A Delsarte–Yudin test of the axes through an extended cyclic code of length 16 and dimension 9 over GF(2) as a ground state of 1/r³ on ℝP¹⁵

N = 256 undirected axes in ℝ¹⁶ act as classical particles. Two at an angle θ have the distance r = sin θ. The energy E sums 1/r³ over all 32640 pairs, and E₀ is its minimum. The candidate is the axes through the sequences of length 15 over GF(2) that obey the linear recurrence with characteristic polynomial z⁹ + z⁸ + z⁵ + z⁴ + z³ + 1, each followed by its sum, with each symbol replaced by ±1 and the whole vector normalized.

Bounds are rounded outwards (lower ones down, upper ones up). Unlike other decimals, differences from a bound (also as percentages) use its printed value, and shares of the slack are rounded so that they add up.

Words that differ in w places have the inner product 1 − (1/8)w. The code is linear, and listing it gives each word's partners as 20 at w = 4, 160 at w = 6, 150 at w = 8, 160 at w = 10, 20 at w = 12, 1 at w = 16. Opposite points share an axis, so the counts at ± each inner product are added and halved.

With t = cos²θ, a pair has f(t) = 1/(1 − t)^(3/2). The zonal polynomials of ℝP¹⁵ are P₁ = (16t − 1)/15, P₂ = (120t² − 36t + 1)/85, P₃ = (704t³ − 440t² + 60t − 1)/323, P₄ = (18304t⁴ − 18304t³ + 5280t² − 440t + 5)/4845, … Decimals are calculated from unrounded values, and then rounded.
t | partners n | f | P₁ | P₂ | P₃ | P₄
0 | 75 | 1 | −1/15 | 1/85 | −1/323 | 1/969
1/16 | 160 | 1.101649 | 0 | −5/544 | 77/20672 | −207/165376
1/4 | 20 | 1.539601 | 1/5 | −1/170 | −5/646 | 7/3230
So E/N = ½ Σ n f = 141.0279. The candidate's structure factors S_k = 1 + Σ n P_k are S₁ = 0, S₂ = 5/17, S₃ = 781/646, S₄ = 4757/5168, so it's a 1-design. Any configuration's S_k are sums of squares, and for h = Σ c_k P_k,
2E/N = 256c₀ − h(1) + Σ n (f − h) + Σ_(k≥1) c_k S_k.
A bound needs h ≤ f and c₁, c₂, … ≥ 0.

Interpolating f at its own 0, 1/16, 1/16, 1/4, 1/4 gives Newton coefficients 1, 1.626378, 2.180163, 3.505627, 5.359525, and h = 1.122105 + 2.291095 P₁ + 3.30717 P₂ + 3.145272 P₃ + 1.418646 P₄. It proves E₀/N ≥ 137.987, and misses the candidate by (c₂S₂ + c₃S₃ + c₄S₄)/2 ≈ 3.04.

In an ideal 2-design, the 255 partners would have Σt = 15, Σt² = 5/3. Radau quadrature puts them at 0 and the root of 9t − 1, with weights 120, 135. The divided differences of f at 0, 1/9, 1/9 are
order 0: 1, 1.193243, 1.193243
order 1: 1.739184, 2.013597
order 2: 2.469715
Newton's products expand as
t = 1/16 + (15/16) P₁
t(t − 1/9) = 1/288 + (17/96) P₁ + (17/24) P₂
So h = 1.117274 + 2.067831 P₁ + 1.749382 P₂. The slack f − h = t(t − 1/9)² f⁽³⁾(ξ)/6 is nonnegative, like every derivative of f. Hence E₀/N ≥ (256c₀ − h(1))/2 ≈ (256 × 1.117274 − 4.934487)/2, and
140.543 ≤ E₀/N ≤ 141.028.

These bounds differ by 0.485, which is 23% of the 2.11 saved over random positions. Of the slack, 7.5% comes from t = 1/16, 39.4% from t = 1/4 and 53.1% from S₂. The candidate is not a ground state: numerical descent reaches a verified E/N ≤ 140.604, which is below the candidate's E/N by 0.424, or 87% of the gap. So 140.543 ≤ E₀/N ≤ 140.604.

Lower degrees give 139.6 (degree 1, contacts at 0.059).